Elementary eigenfunctions of B⁴⁺ beside an antiproton at E = −1/2

An electron in ℝ³ has H = −½Δ − 5/r_A + 1/r_B in atomic units, with A and B fixed R apart. In ξ = (r_A+r_B)/R and η = (r_B−r_A)/R, some eigenfunctions are an exponential times a polynomial. At which distances does that happen for axial angular momentum 1 and energy −1/2? Which levels are these, and what bounds follow at other R?

Bounds are rounded outwards (lower ones down, upper ones up). Slacks come from the printed bounds.

Put p = (1/2)R and ψ = (x+iy)f(ξ)g(η), with AB along z. Then 2r_Ar_B(H + 1/2) acts on fg as X + Y, where
X = −(ξ²−1)∂² − 4ξ∂ + p²(ξ²−1) − 8pξ and Y = −(1−η²)∂² + 4η∂ + p²(1−η²) − 12pη,
the last coefficients being R times the charges' sum 4 and difference 6. A solution needs Xf = αf and Yg = −αg. With s = ξ − 1, X acts as follows on the powers of s that multiply e^(−ps):
1 → −4p − 4ps,
s → −4 − 4s − 2ps²,
s² → −12s + (4p − 10)s².
So it keeps polynomials of degree 2. In w = −η − 1, −Y has the same form, and keeps those of degree 4:
1 → −8p − 8pw,
w → −4 + (−4p − 4)w − 6pw²,
w² → −12w − 10w² − 4pw³,
w³ → −24w² + (4p − 18)w³ − 2pw⁴,
w⁴ → −40w³ + (8p − 28)w⁴.

The leading minors of α minus the first tridiagonal matrix are
α + 4p,
α² + 4pα + 4α,
α³ + 14α² − 16p²α + 40α − 96p².
The leading minors of α minus the second tridiagonal matrix are
α + 8p,
α² + 12pα + 4α + 32p²,
α³ + 12pα² + 14α² + 32p²α + 48pα + 40α − 256p²,
α⁴ + 8pα³ + 32α³ − 16p²α² + 112pα² + 292α² − 128p³α − 1024p²α + 320pα + 720α − 2048p³ − 4608p²,
α⁵ + 60α⁴ − 80p²α³ + 1188α³ − 3328p²α² + 8896α² + 1024p⁴α − 39680p²α + 20160α + 16384p⁴ − 129024p².
Eliminating α, the two determinants share a root, for p ≠ 0, exactly when 2304p⁶ − 5920p⁴ − 8055p² + 3402 = 0. That has 2 positive roots. The zeros of f on ξ > 1 and of g on |η| < 1 then say which level it is, by Sturm's theorem, and it is named after its united-atom limit.

p ≈ 0.5883, R₀ in [1.1766, 1.1767], α ≈ −4.37: f ≈ (ξ+0.34)(ξ−5.13)e^(−pξ) has one node and g ≈ (η+11.23)(η+6.25)(η+3.05)(η−0.44)e^(pη) has one node, so this is 4dπ.
p ≈ 1.859, R₀ in [3.7186, 3.7187], α ≈ −13.27: f ≈ (ξ+0.75)(ξ+0.13)e^(−pξ) has no node and g ≈ (η+3.28)(η+1.77)(η−0.29)(η−0.80)e^(pη) has 2 nodes, so this is 4fπ.

By the virial theorem the product RE falls along a level as R grows. So (−1/2)R₀/R is a lower bound at every R < R₀, and an upper bound at every R > R₀. Here it is beside enclosures from long Laguerre and Legendre series with proved tails, the slack being its distance from their nearer end:
level | R | bound | enclosure | slack/(−E)
4dπ | 1.1 | E ≥ −0.5349 | [−0.4990, −0.4989] | 7.2%
4dπ | 1.2 | E ≤ −0.4902 | [−0.5004, −0.5003] | 2.0%
4fπ | 3.5 | E ≥ −0.5313 | [−0.4952, −0.4951] | 7.3%
4fπ | 4 | E ≤ −0.4648 | [−0.5073, −0.5072] | 8.4%